The best order of 5 unequal ions in a linear harmonic trap

5 classical particles move on the x axis: 2 of kind A (charge q = 1, trap energy 0.5x²), 2 of kind B (charge q = 2, trap energy x²) and 1 of kind C (charge q = 3, trap energy 1.5x²). A pair at distance r adds qq′/r. Find the order in the ground state, and enclose its energy E₀.

Bounds, including the cost of other orders, are rounded outwards (lower ones down, upper ones up), and the closest rival's energy down and its slack up. Percentages come from the printed bounds.

Clusters first. Write each trap energy as kx²/2. The k total 9, so Lagrange's identity bounds the trap energy below by Σ_pairs kk′r²/18, and each pair can be minimized alone.
pair | number | energy | best r | minimum
AA | 1 | (1/18)r² + 1/r | 2.08 | 0.7211
AB | 4 | (1/9)r² + 2/r | 2.08 | 1.4422
AC | 2 | (1/6)r² + 3/r | 2.08 | 2.1634
BB | 1 | (2/9)r² + 4/r | 2.08 | 2.8845
BC | 2 | (1/3)r² + 6/r | 2.08 | 4.3267
So E₀ ≥ 22.35. The sum of a triple's three such pair energies has the minimum (certified as below) ABA 3.931 (×2), ACA 5.411 (×1), ABB 6.338 (×2), ACB 8.586 (×4), BCB 12.720 (×1). Each pair lies in 3 triples, and dividing the total by 3 gives E₀ ≥ 24.33. The 5 clusters of 4, divided by 3, give 26.01.

In a fixed order each pair energy is convex in x′ − x, so it lies above its tangent at trial positions, a constant force qq′/r². The particles then decouple. With G the net force on one from the others, minimizing kx²/2 − Gx gives E ≥ E_trial − Σ (kx − G)²/(2k) for that whole order. Take ABCBA at −2.4, −1.3, 0, 1.3, 2.4. For each later particle, a row gives the distance, the pair energy and the force on that particle.
A₁ | 1.1, 1.8182, 1.653 | 2.4, 1.25, 0.521 | 3.7, 0.5405, 0.146 | 4.8, 0.2083, 0.043
B₂ | 1.3, 4.6154, 3.55 | 2.6, 1.5385, 0.592 | 3.7, 0.5405, 0.146
C₃ | 1.3, 4.6154, 3.55 | 2.4, 1.25, 0.521
B₄ | 1.1, 1.8182, 1.653
particle | G | kx | slack
A₁ | −2.363 | −2.4 | 0.00068
B₂ | −2.635 | −2.6 | 0.00031
C₃ | 0 | 0 | 0
B₄ | 2.635 | 2.6 | 0.00031
A₅ | 2.363 | 2.4 | 0.00068
The rows' pair energies sum to 3.817 + 6.6944 + 5.8654 + 1.8182, and the trap adds 9.1400. The minimum for ABCBA is therefore in [27.3330, 27.3351].

trial for ABCBA | lower | upper | gap/E₀
equal spacing 1.2 from −2.4, matched to the equilibrium | 26.62 | 27.46 | 3.1%
equilibrium rounded to 0.1 | 27.3330 | 27.3351 | 0.0077%
equilibrium rounded to 0.01 | 27.33463 | 27.33474 | 0.00040%
equilibrium rounded to 0.001 | 27.3346931 | 27.3347006 | 2.7×10⁻⁵%
Measured from the final upper bound, the cluster bounds leave 18%, 11% and 4.8%.

The closest rival, ABBCA, taken at −2.42, −1.33, −0.21, 1.06, 2.34, has the unbalanced forces 0.035, −0.044, −0.009, 0.007, −0.009, so it can't go below its energy less its slack, 27.455 − 0.002 = 27.453. Certifying all 16 orders (up to reflection) at their equilibria, in interval arithmetic, took 0.02 s.
rank | order | spacings | E, at least
1 | ABCBA | 1.09, 1.30, 1.30, 1.09 | 27.3346995
2 | ABBCA | 1.08, 1.12, 1.27, 1.28 | 27.455
3 | AACBB | 0.85, 1.10, 1.27, 1.21 | 27.536
4 | AABCB | 0.84, 0.93, 1.26, 1.40 | 27.571
5 | ABCAB | 1.09, 1.29, 1.05, 0.97 | 27.571
6 | ABACB | 1.07, 0.90, 1.03, 1.39 | 27.660
7 | ACBAB | 1.28, 1.26, 0.89, 0.96 | 27.716
8 | ACABB | 1.27, 1.03, 0.88, 1.19 | 27.754
9 | BACAB | 0.97, 1.05, 1.05, 0.97 | 27.811
10 | AABBC | 0.83, 0.93, 1.08, 1.31 | 27.877
11 | BAACB | 0.94, 0.69, 1.01, 1.39 | 27.949
12 | ABBAC | 1.08, 1.10, 0.87, 1.07 | 27.959
13 | ABABC | 1.07, 0.88, 0.86, 1.30 | 27.992
14 | BABAC | 0.95, 0.87, 0.86, 1.06 | 28.229
15 | BAABC | 0.93, 0.67, 0.85, 1.30 | 28.291
16 | BBAAC | 1.18, 0.85, 0.67, 1.05 | 28.317
The first equilibrium's energy is at most 27.3346996. So 27.3346995 ≤ E₀ ≤ 27.3346996, and the ground state is ABCBA. Any inequivalent order costs at least 0.12 more, about 0.44% of E₀.